Effective mass along ∇z from the ground state's density, in a tetragonal lattice with space group P4₂/m

In the infinite continuum, H = −∇² + (∇²√ρ)/√ρ has ground state √ρ, where

ρ = 1 − 0.2 C₁ − 0.3 C₂ + 0.8 C₃
C₁ = cos x + cos y
C₂ = cos x cos z − cos y cos z
C₃ = sin x sin y cos z

The coordinates are the phases of the reciprocal basis vectors, in which ∇² = ∂x² + ∂y² + 0.25∂z². For small k along ∇z the lowest band is φ|k|². Bound φ = m/m*, which is also a mean-field condensate's superfluid fraction at this density.

Bounds are rounded outwards (lower ones down, upper ones up). Percentages come from the printed numbers.

For periodic u, the state √ρ exp(iκ(z + u)) has energy κ²J, where J = ⟨ρ|∇(z + u)|²⟩ is a mean over the cell. The best u is exact to order κ², so φ = min J/0.25. Subdividing the cell proves 0.04 ≤ ρ ≤ 1.96, so φ ≥ 0.04. By Cauchy–Schwarz, any conserved current also gives a lower bound. A uniform one gives φ ≥ 1/⟨1/ρ⟩ ≥ 0.75, and straight streamlines (Leggett) the mean of each line's harmonic mean, φ ≥ 0.84. At fixed z, ρ averages to 1, so no u(z) improves on φ ≤ 1.

Any u has a residual r = ∇·ρ∇(z + u), and correcting it would lower J by exactly ⟨r (−∇·ρ∇)⁻¹ r⟩. Replacing ρ there by its extremes puts the minimum between J − R/0.04 and J − R/1.96, where R = ⟨r (−∇²)⁻¹ r⟩. These eleven waves are needed, with −∇²f = tf:

wave | t | mean square
f₁ = cos x sin z − cos y sin z | 1.25 | 1/2
f₂ = sin x sin y sin z | 2.25 | 1/8
f₃ = sin 2z | 1 | 1/2
f₄ = cos x cos y sin 2z | 3 | 1/8
f₅ = cos 2x sin z − cos 2y sin z | 4.25 | 1/2
f₆ = cos 2x sin 2z + cos 2y sin 2z | 5 | 1/2
f₇ = cos(2x + y) sin z − cos(x − 2y) sin z | 5.25 | 1/2
f₈ = cos(2x − y) sin z − cos(x + 2y) sin z | 5.25 | 1/2
f₉ = cos(2x + y) sin 2z + cos(x − 2y) sin 2z | 6 | 1/2
f₁₀ = cos(2x − y) sin 2z + cos(x + 2y) sin 2z | 6 | 1/2
f₁₁ = cos 2x cos 2y sin 2z | 9 | 1/8

∇z·∇C₁ = 0, ∇z·∇C₂ = −0.25 f₁ and ∇z·∇C₃ = −0.25 f₂. So u = 0 has r = 0.075 f₁ − 0.2 f₂ and R = 0.075²×(1/2)/1.25 + 0.2²×(1/8)/2.25 ≈ 0.004472, giving 0.552 ≤ φ ≤ 0.991, which gains nothing from below. Next vary u in f₁ and f₂.

−∇·(C₁∇f₁) = (9/8) f₅
−∇·(C₂∇f₁) = (1/4) f₃ − (3/2) f₄ + (5/8) f₆
−∇·(C₃∇f₁) = −(5/16) f₉ + (5/16) f₁₀
−∇·(C₁∇f₂) = −(13/16) f₇ + (13/16) f₈
−∇·(C₂∇f₂) = −(7/16) f₉ + (7/16) f₁₀
−∇·(C₃∇f₂) = (1/16) f₃ − (5/16) f₆ + (9/16) f₁₁

With coefficients c₁ and c₂, J = 0.25 − 0.075 c₁ + 0.05 c₂ + 0.625 c₁² + 0.28125 c₂². Near its minimum, u = 0.06 f₁ − 0.089 f₂ has J ≈ 0.2455 and
r = 0.00025 f₂ + 0.00895 f₃ − 0.027 f₄ + 0.0135 f₅ − 0.011 f₆ + 0.0144625 f₇ − 0.0144625 f₈ + 0.02668125 f₉ − 0.02668125 f₁₀ + 0.04005 f₁₁.
Then R ≈ 0.000285 (its largest parts being 21% from f₉, 21% from f₁₀ and 14% from f₃), so 0.953 ≤ φ ≤ 0.982. The best u has the symmetry of ∇z·∇ρ, and all such waves up to a cutoff give:

symmetrized waves in u | J/0.25 ≤ | φ ≥ | φ ≤ | width/(1 − φ) | time
4 with t ≤ 2.25 | 0.982 | 0.956 | 0.982 | 134% | 0.7 ms
9 with t ≤ 4.25 | 0.982 | 0.960 | 0.982 | 114% | 0.7 ms
20 with t ≤ 7.25 | 0.9809 | 0.9763 | 0.9809 | 24% | 0.7 ms
45 with t ≤ 13 | 0.9808 | 0.9793 | 0.9807 | 7.2% | 1 ms
100 with t ≤ 21.25 | 0.98064 | 0.98041 | 0.98064 | 1.2% | 1 ms
221 with t ≤ 37 | 0.980625 | 0.980587 | 0.980625 | 0.20% | 3 ms
497 with t ≤ 62 | 0.9806221 | 0.9806168 | 0.9806220 | 0.027% | 11 ms

So 1.0197609 ≤ m*/m ≤ 1.0197664. Second order in ρ − 1 gives 1 − 0.004472/0.25, which is provably too high, by about 7.7% of 1 − φ. Along ∇x, φ lies in [0.9146, 0.9154], so that direction is heavier.

Changing the modulation gives:

ρ | second order | certified φ
1 − 0.1 C₁ − 0.15 C₂ + 0.4 C₃ | 0.9955 | [0.9954, 0.9955]
1 − 0.3 C₂ + 0.8 C₃ | 0.9821 | [0.9809, 0.9810]
1 − 0.2 C₁ + 0.8 C₃ | 0.9911 | [0.9905, 0.9906]
1 − 0.2 C₁ − 0.3 C₂ | 0.9910 | [0.9906, 0.9907]